A sum of squares for eight Pauli strings on three qubits

Each site has a spin ½ with Pauli matrices X, Y, Z, and a string is a product of these. Enclose the lowest eigenvalue E₀ of
  (a) H = −2Z₃ + 4Y₃ − X₁Y₂ − 4Y₁Y₂ − 2X₁Z₃ − 4Z₁Z₃ + X₁Y₃ − 3Z₁Z₂Z₃
  (b) H = Z₃ + Y₃ + X₁Y₂ − Y₁Y₂ − X₁Z₃ − Z₁Z₃ − X₁Y₃ + Z₁Z₂Z₃
  (c) H = 2Z₃ − 3Y₃ − X₁Y₂ + Y₁Y₂ + 3X₁Z₃ + 3Z₁Z₃ − X₁Y₃ + Z₁Z₂Z₃

Bounds are rounded outwards (lower ones down, upper ones up). Unless stated otherwise, percentages come from the rounded numbers as printed.

(a) Giving each term its own lowest eigenvalue, E₀ ≥ −21. The aim is to write the energy as a constant plus squares A†A, whose means cannot be negative. In A†A, two strings with real coefficients leave a cross term only if they commute, and a relative factor i reverses that. Take
  A₁ = 3Z₁Z₃ − 2Z₁ − iZ₁X₃ + iY₁Z₃ + Y₁X₃
    A₁†A₁ = 16 − 12Z₃ + 8Y₃ + 8X₁ + 8X₁Y₃ − 4X₁Z₃
  A₂ = 3 + 2Y₃ − X₁Z₃ − 2Z₁Z₂Z₃
    A₂² = 18 + 12Y₃ − 6X₁Z₃ − 12Z₁Z₂Z₃
  A₃ = 4 − 6Y₁Y₂ − iZ₁ − iZ₁Y₂ + 4iX₁Y₂Z₃
    A₃†A₃ = 70 − 48Y₁Y₂ − 12X₁Y₂ − 12X₁ − 48Z₁Z₃ + 2Y₂
Let W = 3A₁†A₁ + 6A₂² + 2A₃†A₃, and compare it with the energy term by term:
operator | coefficient in W | in 24H
Z₃ | 3·(−12) = −36 | −48
Y₃ | 3·8 + 6·12 = 96 | 96
X₁Y₂ | 2·(−12) = −24 | −24
Y₁Y₂ | 2·(−48) = −96 | −96
X₁Z₃ | 3·(−4) + 6·(−6) = −48 | −48
Z₁Z₃ | 2·(−48) = −96 | −96
X₁Y₃ | 3·8 = 24 | 24
Z₁Z₂Z₃ | 6·(−12) = −72 | −72
X₁ | 3·8 + 2·(−12) = 0 | 0
Y₂ | 2·2 = 4 | 0
1 | 3·16 + 6·18 + 2·70 = 296 | 0
So 24H = W − 296 − 12Z₃ − 4Y₂. As ⟨W⟩ ≥ 0 and no string's mean exceeds 1 in size, E₀ ≥ (−296 − 12 − 4)/24 = −13.

For an upper bound, take the state (unnormalized, with Z = 1 on ↑):
  5|↑↑↑⟩ − i|↑↑↓⟩ + |↓↑↑⟩ − i|↓↑↓⟩ + (−2 + i)|↓↓↑⟩ + i|↓↓↓⟩ on sites 1, 2 and 3, with ⟨Y₃⟩ = −8/17, ⟨Z₃⟩ = ⟨Z₁Z₂Z₃⟩ = 14/17, ⟨X₁Y₂⟩ = 5/17, ⟨X₁Y₃⟩ = −6/17, ⟨X₁Z₃⟩ = 4/17, ⟨Y₁Y₂⟩ = 11/17, ⟨Z₁Z₃⟩ = 10/17
This gives ⟨H⟩ = −2·(14/17) + 4·(−8/17) − 5/17 − 4·(11/17) − 2·(4/17) − 4·(10/17) − 6/17 − 3·(14/17) = −205/17 ≤ −12.0588.

Hence −13 ≤ E₀ ≤ −12.0588, a gap of 7.8% of the trial energy's depth below the spectrum's mean (at 0). Numerically (uncertified) E₀ ≈ −12.2639, so the lower bound has 78% of the slack. Of the unrounded lower bound's slack in the ground state, in shares rounded to add up, the squares in turn hold 23%, 27%, 19%, and the leftover terms 31%.

(b) Term by term, E₀ ≥ −8. Take
  A₁ = 4 − Y₁Y₂ − 5X₁Y₃ − 4iX₁X₃
    A₁†A₁ = 58 − 8Y₁Y₂ − 40X₁Y₃ + 8Z₁Y₂X₃ + 40Z₃
  A₂ = 5 + 3Y₃ − 3X₁Z₃ + 3Z₁Z₂Z₃ − iY₁ − iZ₁X₃ + iZ₁Y₂Z₃
    A₂†A₂ = 55 + 30Y₃ − 30X₁Z₃ + 30Z₁Z₂Z₃ − 12Z₁Z₃ − 6Z₁Y₂X₃ − 6Y₁Y₂ − 6X₁Z₂Z₃ + 6Z₂Y₃ + 6X₂
  A₃ = 6Z₁Z₂Z₃ − 3Z₂ + iY₁ + iZ₁X₃ − iZ₁Y₂Z₃ + 3X₁X₂Z₃ + 5Y₁X₂Z₃
    A₃†A₃ = 82 − 36Z₁Z₃ + 12X₁Z₂Z₃ − 12Z₂Y₃ − 12X₂ − 36Y₁Y₂ + 60X₁Y₂
Let W = 3A₁†A₁ + 4A₂†A₂ + 2A₃†A₃:
operator | in W | in 120H
Z₃ | 3·40 = 120 | 120
Y₃ | 4·30 = 120 | 120
X₁Y₂ | 2·60 = 120 | 120
Y₁Y₂ | 3·(−8) + 4·(−6) + 2·(−36) = −120 | −120
X₁Z₃ | 4·(−30) = −120 | −120
Z₁Z₃ | 4·(−12) + 2·(−36) = −120 | −120
X₁Y₃ | 3·(−40) = −120 | −120
Z₁Z₂Z₃ | 4·30 = 120 | 120
Z₁Y₂X₃ | 3·8 + 4·(−6) = 0 | 0
X₁Z₂Z₃ | 4·(−6) + 2·12 = 0 | 0
Z₂Y₃ | 4·6 + 2·(−12) = 0 | 0
X₂ | 4·6 + 2·(−12) = 0 | 0
1 | 3·58 + 4·55 + 2·82 = 558 | 0
So 120H = W − 558. As ⟨W⟩ ≥ 0, E₀ ≥ −4.65.

For an upper bound, take the state:
  (1 + i)|↑↑↑⟩ + (2 − 3i)|↑↑↓⟩ + 2i|↑↓↑⟩ + 2|↑↓↓⟩ − |↓↑↑⟩ + 2i|↓↑↓⟩ − i|↓↓↑⟩ − 6|↓↓↓⟩ on sites 1, 2 and 3, with ⟨Y₃⟩ = −34/65, ⟨Z₃⟩ = −49/65, ⟨X₁Y₂⟩ = −10/13, ⟨X₁Y₃⟩ = 38/65, ⟨X₁Z₃⟩ = 6/13, ⟨Y₁Y₂⟩ = 2/5, ⟨Z₁Z₃⟩ = 27/65, ⟨Z₁Z₂Z₃⟩ = −43/65
This gives ⟨H⟩ = −49/65 − 34/65 − 10/13 − 2/5 − 6/13 − 27/65 − 38/65 − 43/65 = −297/65 ≤ −4.5692.

Hence −4.65 ≤ E₀ ≤ −4.5692, a gap of 1.8% of the trial energy's depth below the spectrum's mean (at 0). Numerically E₀ ≈ −4.6236, so the upper bound has 67% of the slack. The squares hold 42%, 6%, 52%.

(c) Term by term, E₀ ≥ −15. Take
  A₁ = 5 + 9Z₁Z₃ + Z₂ + 5iY₁ + iX₁Y₂ + 5iZ₁X₃ + Y₁X₂Z₃
    A₁†A₁ = 159 + 90Z₁Z₃ + 10Z₂ + 10Y₁X₂Z₃ + 18Z₁Z₂Z₃ + 90X₁Z₃ − 18Y₁Y₂Z₃ − 90Y₃ + 2X₁X₂
  A₂ = 11Z₁Z₃ + 8Z₁ − iX₁Y₂ − 2iX₁Y₂Z₃ − 4Y₁X₃
    A₂†A₂ = 206 + 180Z₃ + 54Y₁Y₂Z₃ + 60Y₁Y₂ − 88X₁Y₃ + 8Z₁Y₂X₃
  A₃ = 5 − 6X₁Y₂ + 2Y₁Y₂ − 2Z₂ − iX₁X₃ − 2Y₁X₂Z₃
    A₃†A₃ = 74 − 60X₁Y₂ + 20Y₁Y₂ − 20Z₂ − 20Y₁X₂Z₃ + 24Z₁Z₂Z₃ − 4Z₁Y₂X₃
Let W = 6A₁†A₁ + 2A₂†A₂ + 3A₃†A₃:
operator | in W | in 180H
Z₃ | 2·180 = 360 | 360
Y₃ | 6·(−90) = −540 | −540
X₁Y₂ | 3·(−60) = −180 | −180
Y₁Y₂ | 2·60 + 3·20 = 180 | 180
X₁Z₃ | 6·90 = 540 | 540
Z₁Z₃ | 6·90 = 540 | 540
X₁Y₃ | 2·(−88) = −176 | −180
Z₁Z₂Z₃ | 6·18 + 3·24 = 180 | 180
Z₂ | 6·10 + 3·(−20) = 0 | 0
Y₁X₂Z₃ | 6·10 + 3·(−20) = 0 | 0
Y₁Y₂Z₃ | 6·(−18) + 2·54 = 0 | 0
X₁X₂ | 6·2 = 12 | 0
Z₁Y₂X₃ | 2·8 + 3·(−4) = 4 | 0
1 | 6·159 + 2·206 + 3·74 = 1588 | 0
So 180H = W − 1588 − 4X₁Y₃ − 12X₁X₂ − 4Z₁Y₂X₃. Thus E₀ ≥ (−1588 − 4 − 12 − 4)/180 = −134/15 ≥ −8.9334.

For an upper bound, take the state:
  −i|↑↑↑⟩ + 7|↑↑↓⟩ + |↑↓↑⟩ + 3i|↑↓↓⟩ − 2i|↓↑↑⟩ + 3|↓↑↓⟩ + (1 − i)|↓↓↑⟩ + (1 + 2i)|↓↓↓⟩ on sites 1, 2 and 3, with ⟨Y₃⟩ = 19/40, ⟨Z₃⟩ = −4/5, ⟨X₁Y₂⟩ = 13/20, ⟨X₁Y₃⟩ = 11/20, ⟨X₁Z₃⟩ = ⟨Z₁Z₃⟩ = −3/5, ⟨Y₁Y₂⟩ = −1/5, ⟨Z₁Z₂Z₃⟩ = −19/40
This gives ⟨H⟩ = 2·(−4/5) − 3·(19/40) − 13/20 − 1/5 + 3·(−3/5) + 3·(−3/5) − 11/20 − 19/40 = −17/2 = −8.5.

Hence −8.9334 ≤ E₀ ≤ −8.5, a gap of 5.1% of the trial energy's depth below the spectrum's mean (at 0). Numerically E₀ ≈ −8.5922, so the lower bound has 79% of the slack. The squares hold 10%, 23%, 42%, and the leftover terms 25%.